The low levels of an electron and 6 charges in a centred square pyramid

Centre 1 (charge 10) is at (0,0,0); centres 2–5 (charge −1) are at height z = 0, 2 from the z axis, at azimuths 0°, 90°, 180° and 270°; centre 6 (charge −1) is at (0,0,2). They are held fixed. An electron in ℝ³, at distances r₁, …, r₆ from them, has H = −½Δ − 10/r₁ + 1/r₂ + … + 1/r₆ in atomic units. Which levels lie below −2, and in what order?

Bounds are rounded outwards (lower ones down, upper ones up). Gaps come from the printed bounds.

The point group C₄v makes the sites within {2–5} equivalent. Its 5 symmetry sectors are named here by a function that belongs to each, about the centroid, (s) being the invariant one and φ the azimuth; (x,y) is 2-fold. The second level of (s) is called 2(s). One s orbital on each of the 6 sites spans 3×(s), (x,y) and (x²−y²), and the 18 p orbitals span 4×(s), 5×(x,y), (xy), 2×(x²−y²) and (sin 4φ).

Charge 10 alone has shells at −50, −25/2 and −50/9, and the others add 2.50 at its site. First-order perturbation theory within each shell is uncertified, and its states, described in brackets, needn't resemble the true ones. Matched to each sector's levels by rank, it puts 1(s) (1s) near −47.50, 2(s) (mostly 2p) near −10.08, 1(x,y) (2p) near −9.993, 3(s) (mostly 2s) near −9.932, 4(s) (mostly 3p) near −3.391, 2(x,y) (mostly 3d) near −3.169, 1(xy) (3d) near −3.066, 5(s) (mostly 3d) near −2.992, 3(x,y) (mostly 3p) near −2.974, 1(x²−y²) (3d) near −2.952 and 6(s) (an n = 3 hybrid) near −2.904.

By Birman–Schwinger, the levels below −(2)²/2 are as many as the eigenvalues above 2 of Σ ZᵢPᵢₙ/n, where Zᵢ is site i's charge and Pᵢₙ projects on its shell n of Sturmians (hydrogen orbitals with exponent 2) in the inner product of −½Δ + 2. Past shell N, 0 ≤ 1/n ≤ 1/(N+1). The count is largest with 1/(N+1) for the charge 10 and 0 for the negative ones, and smallest the other way round. The larger count is finite once 10/(N+1) < 2, from N = 5 on. Interval arithmetic gives these numbers of levels in each sector, and of states in all:
N | (s) | (x,y) | (xy) | (x²−y²) | others | states | time
2 | ≥3 | ≥1 | ≥0 | ≥0 | ≥0 | ≥5 | 20 ms
3 | ≥4 | ≥1 | ≥0 | ≥0 | ≥0 | ≥6 | 20 ms
4 | ≥4 | ≥2 | ≥1 | ≥0 | ≥0 | ≥9 | 30 ms
6 | 6 | 3 | 1 | 1 | 0 | 14 | 0.1 s
So exactly 14 states, not counting spin, lie below −2.

Moving the exponent from 2 until a count changes encloses each level E.
level | N=4 (0.5 s) | N=6 (0.7 s) | N=10 (6.6 s) | functions | last gap/(−E)
1(s) | [−50.1, −40.4] | [−50.0, −43.1] | [−49.9, −45.5] | 378 | 10%
2(s) | [−12.5, −7.9] | [−12.2, −8.9] | [−10.9, −9.6] | 378 | 14%
3(s) | [−12.3, −7.7] | [−10.9, −8.5] | [−10.4, −9.2] | 378 | 13%
4(s) | [−5.25, −2.44] | [−4.52, −2.87] | [−3.77, −3.17] | 378 | 19%
5(s) | [−4.62, −1.94] | [−3.90, −2.42] | [−3.43, −2.77] | 378 | 24%
6(s) | [−4.12, −1.74] | [−3.57, −2.15] | [−3.21, −2.51] | 378 | 28%
1(x,y) | [−12.5, −7.9] | [−12.1, −8.9] | [−10.9, −9.6] | 575 | 14%
2(x,y) | [−5.09, −2.34] | [−4.47, −2.79] | [−3.61, −3.06] | 575 | 18%
3(x,y) | [−4.37, −1.84] | [−3.60, −2.28] | [−3.43, −2.68] | 575 | 28%
1(xy) | [−4.93, −2.23] | [−4.38, −2.69] | [−3.50, −2.97] | 257 | 18%
1(x²−y²) | [−4.98, −1.97] | [−4.36, −2.52] | [−3.44, −2.85] | 312 | 21%
Of 37 pairs of levels in different sectors, these columns order 18, 18 and 18. N = 10 proves 1(s) < (2(s), 1(x,y), 3(s), not fully ordered) < (4(s), 2(x,y), 1(xy), 1(x²−y²), 5(s), 3(x,y), 6(s), not fully ordered).

The counts are also what Lehmann's method needs. If (H−λ)(H+2) is negative on the span of m independent trial functions of a sector, the top m of its counted levels lie above λ. With Ritz's upper bounds, even-tempered s, p, d and f Gaussians of that symmetry give
1(s) in [−47.5025, −47.4999], 2(s) in [−10.0858, −10.0838], 3(s) in [−9.9344, −9.9322], 4(s) in [−3.4174, −3.4121], 5(s) in [−3.024, −3.012] and 6(s) in [−2.936, −2.924] (231 functions, 34 s);
1(x,y) in [−9.9943, −9.9928], 2(x,y) in [−3.201, −3.190] and 3(x,y) in [−2.998, −2.986] (216 functions, 62 s);
1(xy) in [−3.086, −3.072] (71 functions, 14 s);
1(x²−y²) in [−2.979, −2.966] (133 functions, 22 s).
Taking the better of each pair of bounds, 1(s) < 2(s) < 1(x,y) < 3(s) < 4(s) < 2(x,y) < 1(xy) < 5(s) < 3(x,y) < 1(x²−y²) < 6(s).

The first excitation, to 2(s), costs between 37.4 and 37.5. Among the pairs of levels in different sectors that the first-order estimate orders, these bounds confirm 37 and reverse none.

With all lengths times 1.5, N = 10 gives 1(s) in [−50.1, −45.5], 2(s) in [−12.2, −10.2], 1(x,y) in [−12.2, −10.1], 3(s) in [−11.3, −9.9], 4(s) in [−4.62, −3.73], 2(x,y) in [−4.61, −3.71], 1(xy) in [−4.58, −3.68], 5(s) in [−4.33, −3.50], 3(x,y) in [−4.22, −3.42], 1(x²−y²) in [−4.58, −3.66] and 6(s) in [−4.17, −3.33]. These enclosures don't show that any pair changes order.